Casimir bounds for a Heisenberg magnet on an infinite decorated chain of four sites per cell

Site i has spin sᵢ and spin vector Sᵢ (ħ = 1). H is the sum of h over all shifts of the site numbers by multiples of 4. Enclose the ground-state energy per cell, e₀, for
  (a) h = 4S₁·S₂ + 4S₂·S₃ + 4S₂·S₄ + S₂·S₅ + S₂·S₆ + S₃·S₄ + S₃·S₇ + S₄·S₅, with spin 1/2 on sites 1 and 3; 1 on sites 2 and 4
  (b) h = 5S₁·S₂ + S₂·S₃ + 5S₂·S₄ + 5S₂·S₅ + 5S₂·S₆ + 5S₃·S₄ + S₃·S₇ + S₄·S₅, with all spins 1/2

Bounds are rounded outwards (lower ones down, upper ones up). Percentages come from the rounded numbers as printed.

(a) Giving each term its own lowest eigenvalue, e₀ ≥ −87/4. Larger blocks can do better, and the addition of angular momenta solves some of them. Translates of a term count as the same term.

If the spins of two groups of sites add up to p ≥ q, the scalar product of their spin vectors is at least −q(p + 1). Allowing stars (a site with some of its neighbours), write h as the sum of the left sides in
  (1/2)S₅·(S₄ + S₆) ≥ −(1/2)·(1/2)·3 = −3/4
  (5/2)S₂·(S₁ + S₃ + S₄) ≥ −(5/2)·1·3 = −15/2
  (1/2)S₂·(S₁ + S₃ + S₄ + S₅) ≥ −(1/2)·1·(7/2) = −7/4
  (1/2)S₆·(S₂ + S₅ + S₇ + S₈ + S₉ + S₁₀) ≥ −(1/2)·1·(11/2) = −11/4
  (1/2)S₇·(S₃ + S₆ + S₈ + S₁₁) ≥ −(1/2)·(1/2)·4 = −1
  (1/2)S₄·(S₂ + S₃ + S₅) ≥ −(1/2)·1·3 = −3/2
The shared terms add up: 1/2 + 1/2 = 1 for S₄·S₅, S₂·S₅, S₃·S₄; 1/2 + 5/2 + 1/2 + 1/2 = 4 for S₁·S₂; 5/2 + 1/2 + 1/2 + 1/2 = 4 for S₂·S₃, S₂·S₄; (1/2)·2 = 1 for S₂·S₆, S₃·S₇. So e₀ ≥ −61/4 = −15.25.

Over all pairs of a group with total spin S, Σ Sᵢ·Sⱼ = [S(S+1) − Σ sᵢ(sᵢ+1)]/2. Allowing fully connected groups, write h as the sum of the left sides in
  (2/3)S₅·(S₄ + S₆) ≥ −(2/3)·(1/2)·3 = −1
  (1/6)S₂·(S₁ + S₄) ≥ −(1/6)·1·(5/2) = −5/12
  (7/3)S₂·(S₁ + S₃ + S₄) ≥ −(7/3)·1·3 = −7
  (1/6)S₆·(S₂ + S₅ + S₇ + S₈ + S₁₀) ≥ −(1/6)·1·5 = −5/6
  (1/2)S₇·(S₃ + S₆ + S₁₁) ≥ −3/4
  S₂·S₃ + S₂·S₄ + S₃·S₄ ≥ (3/4 − 2·2 − 3/4)/2 = −2
  (1/3)[S₂·S₄ + S₂·S₅ + S₄·S₅] ≥ (1/3)(3/4 − 2·2 − 3/4)/2 = −2/3
  (2/3)[S₂·S₅ + S₂·S₆ + S₅·S₆] ≥ (2/3)(3/4 − 2·2 − 3/4)/2 = −4/3
Here 2/3 + 1/3 = 1 for S₄·S₅; 2/3 + 1/6 + 7/3 + 1/6 + 2/3 = 4 for S₁·S₂; 1/6 + 7/3 + 1/6 + 1 + 1/3 = 4 for S₂·S₄; 7/3 + 1/6 + 1/2 + 1 = 4 for S₂·S₃; (1/6)·2 + 2/3 = 1 for S₂·S₆; (1/2)·2 = 1 for S₃·S₇; 1/3 + 2/3 = 1 for S₂·S₅. So e₀ ≥ −14. Allowing bipartite blocks (two groups with every bond between them) gains nothing.

For an upper bound, take the state, repeated every eight sites, with
  S₁ + S₃ + S₄ (spin 2) and S₂ coupled to spin 1 down, with scalar product −3 and ⟨S₁ᶻ⟩ = ⟨S₃ᶻ⟩ = −3/8, ⟨S₂ᶻ⟩ = 1/2, ⟨S₄ᶻ⟩ = −3/4
  S₅ + S₇ + S₈ (spin 2) and S₆ coupled to spin 1 up, with scalar product −3 and ⟨S₅ᶻ⟩ = ⟨S₇ᶻ⟩ = 3/8, ⟨S₆ᶻ⟩ = −1/2, ⟨S₈ᶻ⟩ = 3/4
In a group of sites at its largest spin p, Sᵢ acts as sᵢ/p times the group's spin, and an inner bond gives sᵢsⱼ. The moments follow from a rule: if spins p and q are coupled to total spin S with Sᶻ = S, the first has the mean z component [S(S+1) + p(p+1) − q(q+1)]/(2S + 2). A bond between separate factors of the state gives ⟨Sᵢᶻ⟩⟨Sⱼᶻ⟩. Two cells give e₀ ≤ [4·(−3/4) + 4·(−3/4) + 4·(−3/2) + (1/2)·(3/8) + (1/2)·(−1/2) + 1/2 + (−3/8)·(3/8) + (−3/4)·(3/8) + 4·(−3/4) + 4·(−3/4) + 4·(−3/2) + (−1/2)·(−3/8) + (−1/2)·(1/2) + 1/2 + (3/8)·(−3/8) + (3/4)·(−3/8)]/2 = −767/64 ≤ −11.9843.

Hence −14 ≤ e₀ ≤ −11.9843, a gap of 17% of the trial energy's depth below the spectrum's mean (at 0).

(b) Term by term, e₀ ≥ −21.

Allowing stars, write h as the sum of the left sides in
  4S₃·S₄ ≥ −4·(1/2)·(3/2) = −3
  (1/2)S₅·(S₂ + S₄ + S₆) ≥ −(1/2)·(1/2)·(5/2) = −5/8
  2S₂·(S₁ + S₄ + S₅) ≥ −2·(1/2)·(5/2) = −5/2
  (3/2)S₆·(S₂ + S₅ + S₈ + S₉ + S₁₀) ≥ −(3/2)·(1/2)·(7/2) = −21/8
  S₆·(S₂ + S₅ + S₇ + S₈ + S₉ + S₁₀) ≥ −(1/2)·4 = −2
  (1/2)S₇·(S₃ + S₈ + S₁₁) ≥ −5/8
  (1/2)S₄·(S₂ + S₃ + S₅) ≥ −5/8
Here 4 + 1/2 + 1/2 = 5 for S₃·S₄; 1/2 + 2 + 3/2 + 1 = 5 for S₂·S₅, S₁·S₂; 1/2 + 1/2 = 1 for S₄·S₅; 2 + 3/2 + 1 + 1/2 = 5 for S₂·S₄; (3/2)·2 + 1·2 = 5 for S₂·S₆; (1/2)·2 = 1 for S₃·S₇. So e₀ ≥ −12.

Allowing fully connected groups, write h as the sum of the left sides in
  (1/8)S₂·(S₁ + S₄) ≥ −(1/8)·(1/2)·2 = −1/8
  (1/8)S₆·(S₂ + S₅ + S₈ + S₁₀) ≥ −(1/8)·(1/2)·3 = −3/16
  (1/2)S₇·(S₃ + S₈ + S₁₁) ≥ −5/8
  (11/4)S₄·(S₂ + S₃) ≥ −(11/4)·(1/2)·2 = −11/4
  (3/4)S₄·(S₂ + S₃ + S₅) ≥ −(3/4)·(1/2)·(5/2) = −15/16
  S₂·S₃ + S₂·S₄ + S₃·S₄ ≥ (3/4 − 3·(3/4))/2 = −3/4
  (1/4)[S₂·S₄ + S₂·S₅ + S₄·S₅] ≥ (1/4)(3/4 − 3·(3/4))/2 = −3/16
  (19/4)[S₂·S₅ + S₂·S₆ + S₅·S₆] ≥ (19/4)(3/4 − 3·(3/4))/2 = −57/16
Here 1/8 + 1/8 + 19/4 = 5 for S₁·S₂; 1/8 + 1/8 + 11/4 + 3/4 + 1 + 1/4 = 5 for S₂·S₄; (1/8)·2 + 19/4 = 5 for S₂·S₆; (1/2)·2 = 1 for S₃·S₇; 1/2 + 11/4 + 3/4 + 1 = 5 for S₃·S₄; 3/4 + 1/4 = 1 for S₄·S₅; 1/4 + 19/4 = 5 for S₂·S₅. So e₀ ≥ −73/8 = −9.125. Allowing bipartite blocks gains nothing.

For an upper bound, take the state, repeated every four sites, with
  the singlets S₁·S₂ = S₃·S₄ = −3/4
This gives ⟨h⟩ = 5·(−3/4) + 5·(−3/4) = −15/2 = −7.5.

Hence −9.125 ≤ e₀ ≤ −7.5, a gap of 22% of the trial energy's depth below the spectrum's mean (at 0). A ring of 12 sites gives −8.018 (uncertified).